Rabi model: lowest level of a sector

A doublet (σz = ±1, σ₊ = σ₋† = |↑⟩⟨↓|) couples to an untruncated oscillator a. In units of a's quantum,
H = a†a + 0.1σz + 0.4(a + a†)(σ₊ + σ₋).
Enclose the lowest energy E among the states that H connects to |0,↓⟩ (no quanta).

Bounds are rounded outwards (lower ones down, upper ones up). Gaps, misses and percentage errors come from the printed numbers.

aσ₊ annihilates |0,↓⟩, and a†σ₊ and a†σ₋ alternately generate |0,↓⟩, |1,↑⟩, |2,↓⟩, |3,↑⟩, |4,↓⟩, …. In this chain d(n) = ⟨n|H|n⟩ and β(n) = ⟨n−1|H|n⟩², counting sites from 0.
|2j,↓⟩: d(2j) = 2j − 0.1, β(2j) = 0.16(2j).
|2j+1,↑⟩: d(2j+1) = (2j+1) + 0.1 = 2j + 1.1, β(2j+1) = 0.16(2j+1).
Thus d = −0.1, 1.1, 1.9, 3.1, 3.9, 5.1, 5.9, 7.1, … and β = 0, 0.16, 0.32, 0.48, 0.64, 0.8, 0.96, 1.12, ….

For any weight q > 0, a link can lower the energy by at most qψ(n)² + (β/q)ψ(n−1)², by a completed square. So H ≥ diag R, with R(n) = d(n) − q(n) − β(n+1)/q(n+1) and q(0) = 0. The weights q(2j) = 2j and q(2j+1) = 2j+1 give
R(2j) = 2j − 0.1 − 2j − 0.16 = −0.26,
R(2j+1) = 2j + 1.1 − (2j+1) − 0.16 = −0.06.
So R = −0.26, −0.06, −0.26, −0.06, −0.26, … and E ≥ R(0) = −0.26.

Now keep sites 0 to 3 exact. For the tail, q(2j) = 0.8(2j) and q(2j+1) = 0.8(2j+1) give
R(2j) = 2j − 0.1 − 0.8(2j) − 0.2 = 0.4j − 0.3,
R(2j+1) = 2j + 1.1 − 0.8(2j+1) − 0.2 = 0.4j + 0.1.
Beyond site 3, R(n) ≥ R(4) = 0.5 ≥ x = −0.2363, so there the pivots of H − x, eliminated inwards by p(n) = d(n) − x − β(n+1)/p(n+1), are at least q(n). From q(4) = 3.2, rounding down:
p(3): 3.3363 − 0.64/3.2 → 3.1363
p(2): 2.1363 − 0.48/3.1363 → 1.9832
p(1): 1.3363 − 0.32/1.9832 → 1.1749
p(0): 0.1363 − 0.16/1.1749 → 0.0001
All are positive, so E ≥ −0.2363. The state ψ = (50, −17, 5, −1) has Σψ² = 2815 and Σdψ² = −250 + 317.9 + 47.5 + 3.1 = 118.5, and the links subtract 2(850√0.16 + 85√0.32 + 5√0.48) ≥ 783.09, so ⟨H⟩ ≤ (118.5 − 783.09)/2815 ≤ −0.236.

The coupling lowers the level by S = d(0) − E ≈ 0.136. Each row is a separate certificate, whose pivots keep more digits than the worked ones.
last site kept | lower (pivots) | upper (chain cut there) | gap/S | time
1 | −0.241 | −0.221 | 0.15 | 3 ms
2 | −0.2366 | −0.2350 | 0.012 | 3 ms
3 | −0.236190 | −0.236113 | 5.7e-4 | 2 ms
4 | −0.2361749 | −0.2361717 | 2.4e-5 | 2 ms
5 | −0.236174152 | −0.236174057 | 7.0e-7 | 3 ms

The bound −0.26 misses by 18% of S, of which 87% is ⟨R⟩ − R(0) and 13% the dropped squares. Uncertified, ⟨a†a⟩ ≈ 0.121 and ⟨σz⟩ ≈ −0.793.

Second-order perturbation theory about site 0 gives −0.1 − 0.16/1.2 ≈ −0.233333, which is too high by 2.1% of S. Fourth order adds (0.16/1.2²)(0.16/1.2 − 0.32/2) ≈ −0.002963, and the sum, −0.236296, is too low by 0.090% of S. Without the odd links (rotating-wave approximation) the lowest level is the unpaired |0,↓⟩, at −0.1, which is too high by 100% of S.

With the couplings scaled by λ, new round weights, and the miss and S taken from each row's upper bound:
λ | bound from the least R | E | its miss/S
0.25 | −0.11000 | [−0.10835, −0.10834] | 20%
0.5 | −0.14000 | [−0.13352, −0.13351] | 19%
1.5 | −0.4600 | [−0.4136, −0.4135] | 15%
2 | −0.7400 | [−0.6723, −0.6722] | 12%
3 | −1.5400 | [−1.4479, −1.4478] | 6.8%